Moment hierarchy for the transverse-field Ising antiferromagnet on the J₁–J₂ simple cubic lattice, J = (1, 0.5), h = 2.5

Spins 1/2 with Pauli matrices X, Y, Z sit on the infinite J₁–J₂ simple cubic lattice. Its 3D cell has one site (A), and A(1,0,0) is A shifted by (1,0,0) cells. Each cell's nine bonds form two symmetry classes:
class 1, J₁ = 1: A–A(1,0,0), A–A(0,1,0), A–A(0,0,1) (first neighbours, making a connected net)
class 2, J₂ = 0.5: A–A(1,1,0), A–A(1,−1,0), A–A(1,0,1), A–A(1,0,−1), A–A(0,1,1), A–A(0,1,−1) (second neighbours, making separate nets)
H = Σ J ZᵢZⱼ − h Σ Xᵢ counts each bond once, with h = 2.5. Bound the ground-state energy per site, e.

Bounds and proved ranges are rounded outwards (lower ends down, upper ends up). Gaps and percentages come from the printed numbers.

Let z₁, z₂ be the means of ⟨ZZ⟩ over each class and x that of ⟨X⟩ over the sites. Then e = 3z₁ + 3z₂ − 2.5 x. A site's X term anticommutes with its half of its bonds, of norm 6. Their squares add, so e ≥ −√(2.5² + 6²) ≥ −6.5000.

Any state bounds e from above. These repeat a unit along the given cell vectors, perhaps with commuting or disjoint gates on top, so that interval arithmetic can evaluate them on the infinite lattice.
optimized unit | repeated by | e ≤
two unentangled spins | (1,0,0) (0,1,1) (0,1,−1) | −2.7812
two spins with 18 commuting gates exp(−iθSᶻSᶻ), one a bond, in local axes | (1,0,0) (0,1,1) (0,1,−1) | −2.8274
one 16-site cluster | (2,−2,0) (1,1,2) (1,1,−2) | −2.8048
one 12-site cluster joined by three 4-site gates | (2,0,−2) (1,0,2) (0,2,0) | −2.8182

The matrix ⟨P†Q⟩ over any list of operators is positive semidefinite in every state. A ground state averaged over symmetries keeps its energy, so entries can be equated under translations and 48 point operations, and many vanish or coincide by spin symmetries and time reversal. Optimizing over the remaining entries, or moments, is a semidefinite program, whose dual certificate is verified in interval arithmetic. The list is centred on A, with 1 included, and reach is the sum of an operator's sites' distances from the centre, in bonds. For example, with A, A(1,0,0), A(1,1,0), A(−1,0,0) as sites 0 to 3, the matrix's real part includes
P \ Q | Z₀ | Z₁ | Z₂ | Z₃ | iY₀
Z₀ | 1 | z₁ | z₂ | z₁ | x
Z₁ | z₁ | 1 | z₁ | ⟨Z₁Z₃⟩ | 0
Z₂ | z₂ | z₁ | 1 | ⟨Z₂Z₃⟩ | 0
Z₃ | z₁ | ⟨Z₁Z₃⟩ | ⟨Z₂Z₃⟩ | 1 | 0
iY₀ | x | 0 | 0 | 0 | 1

rung | operators added (how many) | moments | e ≥ | relative gap to −2.8274 | uncertified z₁, z₂, x | seconds
1 | X, Y, Z to reach 1 (57); H's own bond strings to reach 1 (18) | 33 | −2.9730 | 5.1% | −0.18, −0.18, 0.75 | <0.1
2 | X, Y, Z to reach 2 (279); H's own bond strings to reach 2 (78) | 188 | −2.8948 | 2.4% | −0.20, −0.17, 0.71 | 0.6
3 | other Pauli strings on bonds to reach 1 (144) | 435 | −2.8673 | 1.4% | −0.19, −0.16, 0.73 | 2
4 | H's own bond strings to reach 3 (264) | 754 | −2.8673 | 1.4% | −0.19, −0.16, 0.73 | 5

Starting from rung 3's −2.8673, each group of operators is either dropped or extended by one shell:
operators | e ≥ if dropped | next reach (how many) | moments | e ≥ if extended
X, Y, Z | −3.0004 | not run | – | –
H's own bond strings | −2.8673 | 3 (264) | 754 | −2.8673
other Pauli strings on bonds | −2.8948 | not run | – | –
Dropping X, Y, Z costs most, 0.1331 or 334% of that rung's gap.

Rung 3 raises the −6.5000 found by hand to −2.8673, with a separate certificate that isn't printed. So −2.8673 ≤ e ≤ −2.8274, which is 0.0462 to 0.0861 below the unentangled state's −2.7812. Minimizing and maximizing a mean under rung 3 and e ≤ −2.8274 bounds it too.
symmetry-averaged mean | rung 4, uncertified | best trial state | proved range
z₁ | −0.186 | −0.188 | −0.245 to −0.113
z₂ | −0.161 | −0.172 | −0.231 to −0.069
x | 0.730 | 0.699 | 0.569 to 0.886
ZZ on A–A(1,1,1) (2 steps) | 0.442 | not run | 0.162 to 0.669
ZZ on A–A(2,0,0) (2 steps) | 0.433 | not run | 0.141 to 0.667

At other values of h, rung 3 and a state with commuting gates, its repeating unit and angles chosen afresh for each row, give these bounds, beside the rung's uncertified means:
h | e ≥ | e ≤ | relative gap | z₁ | z₂ | x | ZZ on A–A(1,1,1)
1 | −2.1294 | −2.1262 | 0.15% | −0.31 | −0.31 | 0.26 | 0.93
1.5 | −2.2980 | −2.2873 | 0.47% | −0.28 | −0.28 | 0.41 | 0.83
2 | −2.5427 | −2.5190 | 0.94% | −0.24 | −0.23 | 0.57 | 0.66
3 | −3.2705 | −3.2214 | 1.5% | −0.13 | −0.09 | 0.88 | 0.19
3.5 | −3.7277 | −3.6956 | 0.87% | −0.10 | −0.05 | 0.94 | 0.08
4.5 | −4.6830 | −4.6661 | 0.36% | −0.08 | −0.04 | 0.97 | 0.04